Replacing the long-range repulsion in an acyclic C₁₀H₁₂ hydrocarbon by a short-range lower bound

The molecule is C₁₀H₁₂, with the SMILES C=CC(=C)C=CC(=C)C=C. Its 10 carbons, numbered in that order, have one π orbital each, and the nine bonds are 1–2–3–4, 5–6–7–8, 9–10, 3–5 and 7–9. The Hamiltonian is H = −Σ tᵢⱼhᵢⱼ + U Σ nᵢ↑nᵢ↓ + Σ Vᵢⱼ(nᵢ − 1)(nⱼ − 1), where hᵢⱼ = Σσ (c†ᵢσ cⱼσ + h.c.) hops along a bond. The hopping tᵢⱼ is 2.2 eV on 2–3, 3–5, 6–7 and 7–9, and 2.6 eV on the other bonds, with U = 11.13 eV. The geometry is idealized as flat, with bonds of 1.4 Å and 120° angles; 1–2–3–5, 2–3–5–6, 3–5–6–7, 5–6–7–9 and 6–7–9–10 are trans. The last sum has each pair of atoms once. At r Å apart, Vᵢⱼ is the Mataga–Nishimoto form U/(1 + Ur/14.4) rounded to 0.01 eV, which at the shortest distances gives 5.35 eV at 1.40 Å, 3.87 eV at 2.425 Å and 3.52 eV at 2.80 Å.

E₀ is the lowest energy of this finite Pariser–Parr–Pople model with 10 π electrons. How much of the repulsion can a short-range model keep, while staying below it as an operator?

Bounds are rounded outwards (lower ones down, upper ones up), and the uniform repulsion W is rounded down. Errors come from the printed numbers.

Up to one-body terms the repulsion is ½Σᵢⱼ Vᵢⱼnᵢnⱼ, with Vᵢᵢ = U. Its rows for inequivalent atoms are:
atom 1: 11.13, 5.35, 3.87, 3.52, 2.88, 2.34, 1.95, 1.87, 1.68, 1.47
atom 2: 5.35, 11.13, 5.35, 3.87, 3.87, 2.88, 2.34, 2.27, 1.95, 1.68
atom 3: 3.87, 5.35, 11.13, 5.35, 5.35, 3.87, 2.88, 2.62, 2.34, 1.95
atom 4: 3.52, 3.87, 5.35, 11.13, 3.87, 3.52, 2.62, 2.27, 2.27, 1.87
atom 5: 2.88, 3.87, 5.35, 3.87, 11.13, 5.35, 3.87, 3.52, 2.88, 2.34

Put xᵢ = nᵢ − 1, so that Σxᵢ = 0; all eigenvalues below are on such neutral vectors. If V − W is positive semidefinite on them, dropping ½x·(V − W)x can only lower the energy. This is Onsager's argument, and it leaves the repulsion W and a one-body potential. The simpler model's ground state, tried in the full H, also gives an upper bound. A uniform on-site W can be as large as V's least eigenvalue, 4.648 eV, whose charge pattern is (0.11, −0.24, 0.47, −0.23, −0.39, 0.39, −0.47, 0.23, 0.24, −0.11). With W = 4.64 eV, the dropped term's mean in H's numerical ground state is spread over V's eigenvectors as follows.

eigenvalue v | ⟨x²⟩ along it | ½(v − 4.64)⟨x²⟩
4.648 | 0.5557 | 0.002
4.829 | 0.5065 | 0.048
5.346 | 0.5120 | 0.181
6.003 | 0.4352 | 0.297
6.766 | 0.4389 | 0.467
7.178 | 0.1929 | 0.245
8.306 | 0.1097 | 0.201
10.199 | 0.0697 | 0.194
16.663 | 0.0270 | 0.162

A small semidefinite program then chooses, for each of three ranges, a W that is positive semidefinite on neutral vectors and makes that mean nearly least, and V − W ⪰ 0 is checked exactly after rounding. The table has one entry of each symmetry class where some W isn't 0.

atom or pair | V | W on-site | W up to one bond | W up to two bonds
1 | 11.13 | 5.68 | 7.89 | 7.74
2 | 11.13 | 5.04 | 6.78 | 7.00
3 | 11.13 | 3.26 | 5.97 | 6.55
4 | 11.13 | 6.21 | 6.68 | 6.53
5 | 11.13 | 5.03 | 5.98 | 6.69
1–2 | 5.35 | 0 | 1.81 | 1.63
2–3 | 5.35 | 0 | 0.90 | 1.25
3–4 | 5.35 | 0 | 0.65 | 0.84
3–5 | 5.35 | 0 | 0.82 | 1.22
5–6 | 5.35 | 0 | 0.79 | 1.08
1–3 | 3.87 | 0 | 0 | 0.25
2–4 | 3.87 | 0 | 0 | −0.11
2–5 | 3.87 | 0 | 0 | 0.41
3–6 | 3.87 | 0 | 0 | 0.19
4–5 | 3.87 | 0 | 0 | −0.07

Each interacting model's energy is certified by Barta's inequality in Lieb's cone of spin-reflection-positive states, in about 0.7 s. The best determinant found, which breaks spin symmetry with |n↑ − n↓| up to 0.66, gives −15.235 eV, which is 2.683 eV above the last row's upper bound. Errors are measured from that bound, as shares of this correlation energy.

W | largest eigenvalue of V − W | dropped term's mean in H's state | Σ⟨nᵢ↑nᵢ↓⟩ in the simpler model | E₀ ≥ | E₀ ≤ | lower bound's error
none (Hartree) | 16.66 | 8.402 | 2.50 | −29.491 | −14.505 | 431%
uniform on-site | 12.02 | 1.797 | 1.64 | −19.919 | −17.683 | 75%
on-site | 11.77 | 1.341 | 1.57 | −19.405 | −17.749 | 55%
up to one bond | 8.02 | 0.476 | 1.48 | −18.421 | −17.890 | 19%
up to two bonds | 7.54 | 0.234 | 1.45 | −18.166 | −17.905 | 9.2%
all of V | 0.00 | 0.000 | 1.42 | −17.919 | −17.918 | –

Cutting V off in the fluctuations x, while keeping the one-body potential, isn't safe. Taking U alone or U and the bonds' Vᵢⱼ as W leaves least eigenvalues of −6.48 and −7.56 eV in V − W, and gives energies of about −12.267 and −18.069 eV, the first of which is above E₀.